The Hartree–Fock weight in 4-(dimethylamino)benzonitrile, from energy moments

4-(Dimethylamino)benzonitrile, C₉H₁₀N₂, has the SMILES CN(C)c1ccc(C#N)cc1, whose order numbers its heavy atoms. Its heavy atoms are held planar, with these (x, y, z) in Å and their images under x → −x and y → −y: C1 (0, −1.26, 2.33), N2 (0, 0, 1.60), C4 (0, 0, 0.22), C5 (0, 1.21, −0.52), C6 (0, 1.21, −1.91), C7 (0, 0, −2.63), C8 (0, 0, −4.05), N9 (0, 0, −5.22), H on C1 (0, −1.05, 3.40), H on C1 (0.89, −1.86, 2.10). The other hydrogens lie on the outer bisectors, with C–H = 1.09 Å. π means odd in x. Ĥ is the Coulomb Hamiltonian of 14 π electrons (64 more are frozen) in 10 orbitals: π₁² π₂² π₃² π₄² π₅² π₆² π₇² of Hartree–Fock (RHF) in 6-31G, and the lowest 3 of the 6 virtual π combinations closest to the STO-3G space. Its rounded integrals define a finite-basis problem, not the continuum one. Energies are in mEh, with totals counted from E(RHF) = −455.332 Eh. The Fock levels are π₁ −655 (27% on N2), π₂ −578 (47% on H), π₃ −542 (23% on C7), π₄ −481, π₅ −410 (29% on N2), π₆ −358 (26% each on C11 and C5), π₇ −292 (26% on N2), π₈ 176 (26% on C4), π₉ 218 (26% each on C10 and C6) and π₁₀ 348 (30% on C8). Percentages are uncertified weights of orbitals on atoms (all H together) and, below, of vectors in excitations i → a of the RHF determinant (only the largest are listed).

ψ is the lowest of 2528 ¹A₁ states (in C₂v), with energy E₀. Bound w = |⟨Φ|ψ⟩|², for the RHF determinant Φ, from its Lanczos coefficients a_k (diagonal) and b_k, which encode its energy moments, and a sharp floor under the second level. Bounds are rounded outwards. Widths are taken from the printed bounds; other table entries, intermediate steps and diagnostics use unrounded values.

As exceptions, (V/D)², the share of the variance and the share of the slack come from the printed numbers.

The second ¹A₁ level (83% π₇ → π₈), rounded down, is β = 230. A verified Cholesky factorization of Ĥ − β plus a rank-one term proves that only ψ lies below it (this step needs the whole matrix, and is not timed below). So w is Φ's whole weight below 230. These are the heaviest excitations in ψ, each with the norm V and mean energy D of its part of ĤΦ, and the first-order weight (V/D)² (all uncertified):
excitation | coupling V | energy D | (V/D)² | weight in ψ
π₆² → π₉² | 82 | 664 | 0.015 | 0.014
π₆ π₇ → π₈ π₉ | 69 | 692 | 0.0099 | 0.011
π₇² → π₈² | 47 | 599 | 0.0062 | 0.0061
π₄ π₅ → π₈ π₁₀ | 58 | 1178 | 0.0024 | 0.0042
π₄ π₇ → π₈ π₁₀ | 42 | 994 | 0.0018 | 0.0038

Their V² make up 36% of the variance, b₁² = 230.10². With a₁ = 0, Cantelli's inequality gives w ≥ 230²/(230² + 230.10²) ≈ 0.499. Next, a₂ = 906.80, so the Ritz values are 453.4 ∓ √(453.4² + 230.10²) = −55.05 and 961.85. As E₀ is below the first, averaging (Ĥ − 961.85)² in Φ gives w ≤ (230.10² + 961.85²)/1016.90² ≈ 0.946 (Gauss). For the other side, the pivots of the Lanczos matrix minus β start from d₁ = −230, with d₂ = 906.80 − 230 + 230.10²/230 = 907.0. Closing the chain with a* = β + b₂²/d₂ = 230 + 380.14²/907.0 = 389.3 makes β an eigenvalue, with the levels −78.3, 230 and 1144.4 (Gauss–Radau) and the lowest eigenvector (1, −0.3403, 0.2767). No spectrum with these moments has less weight below β (Chebyshev–Markov–Stieltjes), so w ≥ 1/(1 + 0.3403² + 0.2767²) ≈ 0.838.

Repeating this for 9 steps (43 ms to find a_k and b_k), the lowest levels also enclose E₀ (Lehmann, Ritz). The last column uses the uncertified w = 0.92083:
k | a_k | b_k | d_k | a* | E₀ ≥ | E₀ ≤ | w ≥ | w ≤ | width/(1 − w)
1 | 0 | 230 | −230 | −0.2 | −230.2 | 0 | 0.499 | 1 | 6.3
2 | 907 | 380 | 907 | 389 | −78.4 | −55.0 | 0.838 | 0.946 | 1.4
3 | 1419 | 650 | 1029 | 641 | −65.5 | −60.8 | 0.902 | 0.931 | 0.37
4 | 1581 | 771 | 940 | 862 | −63.5 | −62.2 | 0.9150 | 0.9249 | 0.13
5 | 1884 | 820 | 1022 | 887 | −62.99 | −62.62 | 0.9190 | 0.9225 | 0.044
6 | 2024 | 957 | 1136 | 1036 | −62.86 | −62.73 | 0.9203 | 0.9216 | 0.016
7 | 2084 | 1114 | 1047 | 1415 | −62.821 | −62.776 | 0.92066 | 0.92121 | 0.0069
8 | 2332 | 1121 | 917 | 1600 | −62.813 | −62.795 | 0.92076 | 0.92100 | 0.0030
9 | 2674 | 1316 | 1074 | 1844 | −62.8096 | −62.8030 | 0.92080 | 0.92091 | 0.0014

At k = 3, 65% of the slack is in the lower bound, whose spectrum puts 0.046 at 230. The true second level has 0.0035, and the heaviest excited levels have 0.0076 at 468 (21% π₇² → π₈²), 0.0063 at 499 (18% π₆ π₇ → π₈ π₉) and 0.0062 at 861 (5.0% π₅ π₇ → π₉²), uncertified. Lowering β to 84 or −4 would leave w ≥ 0.844 or 0.592. Knowing E₀ = −62.81 would give Eckart's w ≥ 230/292.81 ≈ 0.785, and Gordon's w ≤ 1/(1 + (62.81/230.10)²) ≈ 0.931, and then [0.907, 0.924] at k = 2, [0.9181, 0.9217] at k = 3 and [0.92012, 0.92112] at k = 4.